Weighted clusters for the spin-1 bilinear-biquadratic model on a 1/4-depleted simple cubic lattice, J = (1, 0.4), b = 0.8

Spins 1 sit on an infinite simple cubic lattice with 1/4 of its sites removed. Its 3D cell has three sites (A, B, C), and B(1,0,0) is B shifted by (1,0,0) cells. Each cell's six bonds form two symmetry classes:
class 1, J₁ = 1: A–B, A–B(1,0,0), A–B(0,0,−1), A–B(1,0,−1) (making sheets)
class 2, J₂ = 0.4: A–C, A–C(0,1,0) (making chains)
H = Σ J [Sᵢ·Sⱼ + b (Sᵢ·Sⱼ)²] counts each bond once, with b = 0.8 and ħ = 1. Bound the ground-state energy per site, e.

Bounds are rounded outwards (lower ones down, upper ones up). Unless stated otherwise, gaps and percentages come from the printed numbers.

Let c₁, c₂ be the means of ⟨S·S⟩ over each class and q₁, q₂ those of ⟨(S·S)²⟩ over each class. Then e = (4/3)c₁ + (4/15)c₂ + (16/15)q₁ + (16/75)q₂. One bond has S·S = −2, −1, 1 at total spin 0, 1, 2, with levels 1.2, −0.2, 1.8 in class 1; 0.48, −0.08, 0.72 in class 2. Term by term, e ≥ −(4/3) × 0.2 − (2/3) × 0.08 = −0.3200.

Any state bounds e from above. These repeat a unit along the given cell vectors, perhaps with commuting or disjoint gates on top, so that interval arithmetic can evaluate them on the infinite lattice.
optimized unit | repeated by | e ≤
three unentangled spins | (1,0,0) (0,1,0) (0,0,1) | 0.96 + 10⁻⁶
one 10-site and five 1-site clusters | (2,1,−1) (1,0,1) (1,−1,−1) | 0.8690
one 10-site and five 1-site clusters joined by five 3-site gates | (2,1,−1) (1,0,1) (1,−1,−1) | 0.8202

For Anderson's cluster bound, spread one cell's total couplings, 4 for c₁, 0.8 for c₂, 3.2 for q₁ and 0.64 for q₂, over the matching terms in a cluster, to make an operator W. Averaged over its symmetry copies, ⟨W⟩ = 3e in the ground state, so e ≥ λ/3 for its lowest eigenvalue λ. The weights can be tuned, and other terms added with weights that cancel over equivalent places, since neither changes that average. These are six of 31 clusters tried with tuned weights, each the best trade-off of bound and simplicity in its size range, except V, picked as a weaker contrast:
I, a class-2 bond with two of its six neighbours: A, C, B(1,0,0), B(0,0,−1)
II, a class-2 bond with three of its six neighbours: A, C, B, B(1,0,0), B(0,0,−1)
III, A with its six neighbours: A, C, C(0,1,0), B, B(1,0,0), B(0,0,−1), B(1,0,−1)
IV, a class-1 bond with six of its eight neighbours: A, B, A(−1,0,1), B(1,0,−1), B(1,0,0), B(0,0,−1), C, C(0,1,0)
V, an octagon: A, B, A(−1,0,1), C(−1,0,1), A(−1,−1,1), B(0,−1,0), A(0,−1,0), C
VI, A with its six neighbours and three further sites: A, B, B(1,0,0), B(0,0,−1), B(1,0,−1), C, C(0,1,0), A(−1,0,0), A(0,0,1), A(−1,0,1)

The table has certified lower bounds on e, with the number of free weights in brackets. The gap is from a row's best bound to the best trial state's energy, relative to 0.8865, that state's depth below the infinite-temperature energy 128/75.
cluster | sites | bonds by class | equal weights | tuned weights | added pair terms | added four-site terms | gap | seconds
I | 4 | 2+1 | −0.0166 | none free | none free | none free | 94% | <0.1
II | 5 | 3+1 | 0.3646 | 0.3646 (2) | 0.3646 (4) | 0.3646 (5) | 51% | 0.1
III | 7 | 4+2 | 0.5598 | none free | none free | none free | 29% | 0.1
IV | 8 | 5+2 | 0.4537 | 0.5625 (6) | 0.5644 (14) | 0.5650 (39) | 29% | 2
V | 8 | 4+4 | −0.0478 | none free | none free | none free | 98% | 0.1
VI | 10 | 9+2 | 0.4868 | 0.6069 (10) | 0.6311 (26) | not run | 21% | 23
On VI, tuned weights close 36% of the gap from 0.4868 and added pair terms 7.3%. The 7 sites of III beat the 8 of V by 0.6076.

Number the sites of VI from 1 to 10. Each row's terms share its weight evenly.
for | terms | equal weight | mean in a ground state of that W | tuned weight
c₁ | 1–2 | 4/9 | −0.188 | 1.05
c₁ | 1–3, 1–4 | 8/9 | −0.514 | 1.35
c₁ | 1–5 | 4/9 | −0.886 | 0.55
c₁ | 2–8, 2–9 | 8/9 | −0.671 | 0.55
c₁ | 2–10 | 4/9 | −0.899 | 0.13
c₁ | 3–9, 4–8 | 8/9 | −0.924 | 0.37
c₂ | 1–6, 1–7 | 0.8 | −0.681 | 0.8
q₁ | 1–2 | 16/45 | 1.308 | 0.85
q₁ | 1–3, 1–4 | 32/45 | 1.382 | 1.11
q₁ | 1–5 | 16/45 | 1.064 | 0.49
q₁ | 2–8, 2–9 | 32/45 | 1.244 | 0.37
q₁ | 2–10 | 16/45 | 1.107 | 0.07
q₁ | 3–9, 4–8 | 32/45 | 1.138 | 0.31
q₂ | 1–6, 1–7 | 0.64 | 1.316 | 0.64
Equal weights let c₁ be −0.924 on 3–9 but −0.188 on the equivalent 1–2. Tuning gives these two terms the weights 0.19 and 1.1, and both means become −0.678 in a mixture of the tuned W's lowest states. For total Sᶻ = 1, 2, 3, 4, 5, W's lowest levels are 1.8208, 1.8208, 1.8208, 1.8329, 1.8688, and no other sector goes below the least of them. With these rounded weights, interval Cholesky factorization proves W ≥ 1.8207, so e ≥ 0.6069.

That optimum still tells apart operators that the lattice makes equivalent. Added terms equalize the sets (a), (b) and (c) in turn, each the best of up to four tried, using three of the 16 further free weights.
set | added terms | mean just before its turn | weight
(a) | S·S on 1–10 | 0.278 | 0.0516
(a) | S·S on 8–9 | −0.183 | −0.0516
(b) | S·S on 2–3, 2–4 | 0.242 | 0.0609
(b) | S·S on 3–5, 4–5 | −0.123 | −0.0609
(c) | S·S on 1–8, 1–9 | 0.280 | 0.0605
(c) | S·S on 8–10, 9–10 | −0.113 | −0.0605
The 14 earlier weights are now 1.0101, 1.3366, 0.6065, 0.5913, 0.2015, 0.254, 0.8, 0.7201, 1.0901, 0.5602, 0.4623, 0.1556, 0.2117, 0.64. With this rounding, W ≥ 1.8609, so e ≥ 0.6203, a gain of 0.0134. With unrounded weights, the three steps bring 44%, 22% and 34% of the gain. The table's 0.6311 comes from a separate certificate, with all 26 free weights tuned to seven decimals.

The best lower bound is the table's entry for VI with added pair terms, whose certificate isn't printed. So 0.6311 ≤ e ≤ 0.8202, which is 0.1398 to 0.3289 below the unentangled state's 0.96. Diagonalizing 12 sites with periods (1,1,0) (1,−1,0) (0,0,2) gives an uncertified 0.7318.
uncertified mean | optimum of cluster VI | best trial state | difference × coefficient in e
c₁ | −0.6929 | −0.9550 | −0.3495
c₂ | −0.5812 | −0.8380 | −0.0685
q₁ | 1.3163 | 1.8096 | 0.5262
q₂ | 1.4336 | 1.8123 | 0.0808
The last column adds up to 0.1890, which differs from cluster VI's gap of 0.1891 owing to rounding.

Retuning cluster IV, without added terms, at other values of b gives these bounds, beside its uncertified means:
b | e ≥ | c₁ | c₂ | q₁ | q₂
0.2 | −1.1994 | −1.22 | −0.99 | 2.20 | 1.97
0.4 | −0.5200 | −1.19 | −0.98 | 2.11 | 1.95
0.6 | 0.1121 | −0.88 | −0.72 | 1.50 | 1.70
1 | 0.9647 | −0.60 | −0.20 | 1.12 | 1.23
1.2 | 1.2985 | −0.50 | −0.04 | 1.03 | 1.04
1.6 | 1.9533 | −0.48 | −0.06 | 1.01 | 1.03
Used as a trial state at another b, the original ground state has energy e + ((4/3)q₁ + (4/15)q₂)(b − 0.8), which can't be below that row's bound. Since e ≤ 0.8202, b = 0.4 gives (4/3)q₁ + (4/15)q₂ ≤ (−0.5200 − 0.8202)/(−0.4) ≤ 3.351.